Sums of squares for a spin-½ chain with XXZ, ZXX and YY terms

Each site n ∈ ℤ has a spin ½, with Pauli matrices Xₙ, Yₙ, Zₙ, and

H = Σₙ [XₙXₙ₊₁Zₙ₊₂ + ZₙXₙ₊₁Xₙ₊₂ + 2 YₙYₙ₊₁].

Bound the ground-state energy per site, e, by writing H as a constant plus squares.

Bounds are rounded outwards (lower ones down, upper ones up), but values after ≈ are rounded to the nearest. Gaps come from the printed numbers.

Term by term, e ≥ −4. Anticommuting terms do better, with a term shared among its translates where that helps: (X₁X₂Z₃ + 2Y₃Y₄)² = 5 and ((1/3)Z₁X₂X₃ + (1/3)Z₂X₃X₄ + (1/3)Z₃X₄X₅)² = 1/3, so e ≥ −√5 − √(1/3) ≥ −2.814.

A square A†A has a nonnegative mean, and a Pauli string's lies in [−1, 1]. Write ≃ for equality once summed over translates.
A = 11 + 9Y₁Y₂ − Y₂Y₃ + Z₁X₂X₃ + 3X₂X₃Z₄ + 4Z₂X₃X₄ has A†A = 229 + 198Y₁Y₂ − 22Y₂Y₃ − 18Y₁Y₃ + 24Y₂Y₄ + 6Z₁Z₄ + 18X₁Z₂X₃ + 22Z₁X₂X₃ + 2Z₁Z₂Z₃ + 66X₂X₃Z₄ − 8X₂Z₃X₄ + 88Z₂X₃X₄ + 6Z₂Z₃Z₄ ≃ 229 + 176Y₁Y₂ + 6Y₁Y₃ + 6Z₁Z₄ + 66X₁X₂Z₃ + 10X₁Z₂X₃ + 110Z₁X₂X₃ + 8Z₁Z₂Z₃.
B = 11 + 9Y₁Y₂ − Y₂Y₃ + 4X₁X₂Z₃ − 3Z₁X₂X₃ + 7X₂X₃Z₄ has B†B = 277 + 198Y₁Y₂ − 22Y₂Y₃ − 42Y₁Y₃ − 42Z₁Z₄ + 88X₁X₂Z₃ − 62X₁Z₂X₃ − 66Z₁X₂X₃ − 78Z₁Z₂Z₃ + 154X₂X₃Z₄ + 14Z₂Z₃Z₄ ≃ 277 + 176Y₁Y₂ − 42Y₁Y₃ − 42Z₁Z₄ + 242X₁X₂Z₃ − 62X₁Z₂X₃ − 66Z₁X₂X₃ − 64Z₁Z₂Z₃.
The summand of H is then ≃ (7/704) A†A + (1/704) B†B − 235/88 − (1/88) X₁Z₂X₃ + (1/88) Z₁Z₂Z₃, so e ≥ −235/88 − 1/88 − 1/88 = −237/88 ≈ −2.6932.

Matrix-product states of bond dimension χ give e ≤ −2.200 (χ = 2), −2.309 (χ = 4), −2.422 (χ = 8), −2.425 (χ = 16) and −2.426 (χ = 32). From its unrounded means, the best has ⟨A†A⟩ = 20.86 and ⟨B†B⟩ = 32. With their weights these contribute 0.207 + 0.045 = 0.252 to its excess of about 0.267 over −237/88, and the leftover strings the rest. The best product state found has −2.000, which puts the correlation energy at about 0.426. Gaps to −2.426 below are fractions of that.

A semidefinite program finds the best squares built from all strings, of limited length, in a window of sites, with leftover terms of H bounded by their size:

most factors | most sites spanned | window | strings | e ≥ | gap | time
1 | 1 | 4 | 13 | −4 | 369% | 0.02 s
1 | 1 | 12 | 37 | −4 | 369% | 0.02 s
2 | 2 | 4 | 40 | −2.829 | 95% | 0.03 s
2 | 2 | 10 | 112 | −2.707 | 66% | 0.06 s
2 | 3 | 6 | 100 | −2.668 | 57% | 0.05 s
3 | 3 | 4 | 112 | −2.667 | 57% | 0.04 s
3 | 3 | 6 | 208 | −2.667 | 57% | 0.07 s
2 | 3 | 10 | 184 | −2.612 | 44% | 0.07 s
3 | 3 | 8 | 304 | −2.530 | 24% | 0.3 s
3 | 3 | 12 | 496 | −2.502 | 18% | 1 s
3 | 4 | 6 | 397 | −2.667 | 57% | 0.2 s
4 | 4 | 6 | 640 | −2.667 | 57% | 0.9 s
4 | 4 | 8 | 1024 | −2.512 | 20% | 13 s

So −2.502 ≤ e ≤ −2.426. The lower bound comes from the row (3, 3, 12), by a separate certificate that is not printed. The row (3, 3, 8) falls from −2.530 to −2.538 when the squares may not use Zₙ anywhere, −2.538 without Xₙ, −2.535 without ZₙZₙ₊₁, −2.534 without YₙZₙ₊₁Yₙ₊₂, −2.533 without YₙXₙ₊₁, −2.533 without XₙYₙ₊₁, −2.533 without YₙZₙ₊₁ and −2.533 without ZₙYₙ₊₁. Other strings, which it uses no more than these, were not tested.

uncertified mean | best row's optimum | trial state
XₙXₙ₊₁Zₙ₊₂ | −0.407 | −0.369
ZₙXₙ₊₁Xₙ₊₂ | −0.407 | −0.369
YₙYₙ₊₁ | −0.843 | −0.844
YₙYₙ₊₂ | 0.693 | 0.696
ZₙZₙ₊₃ | 0.085 | 0.082
XₙZₙ₊₁Xₙ₊₂ | 0.408 | 0.369
ZₙZₙ₊₁Zₙ₊₂ | −0.405 | −0.369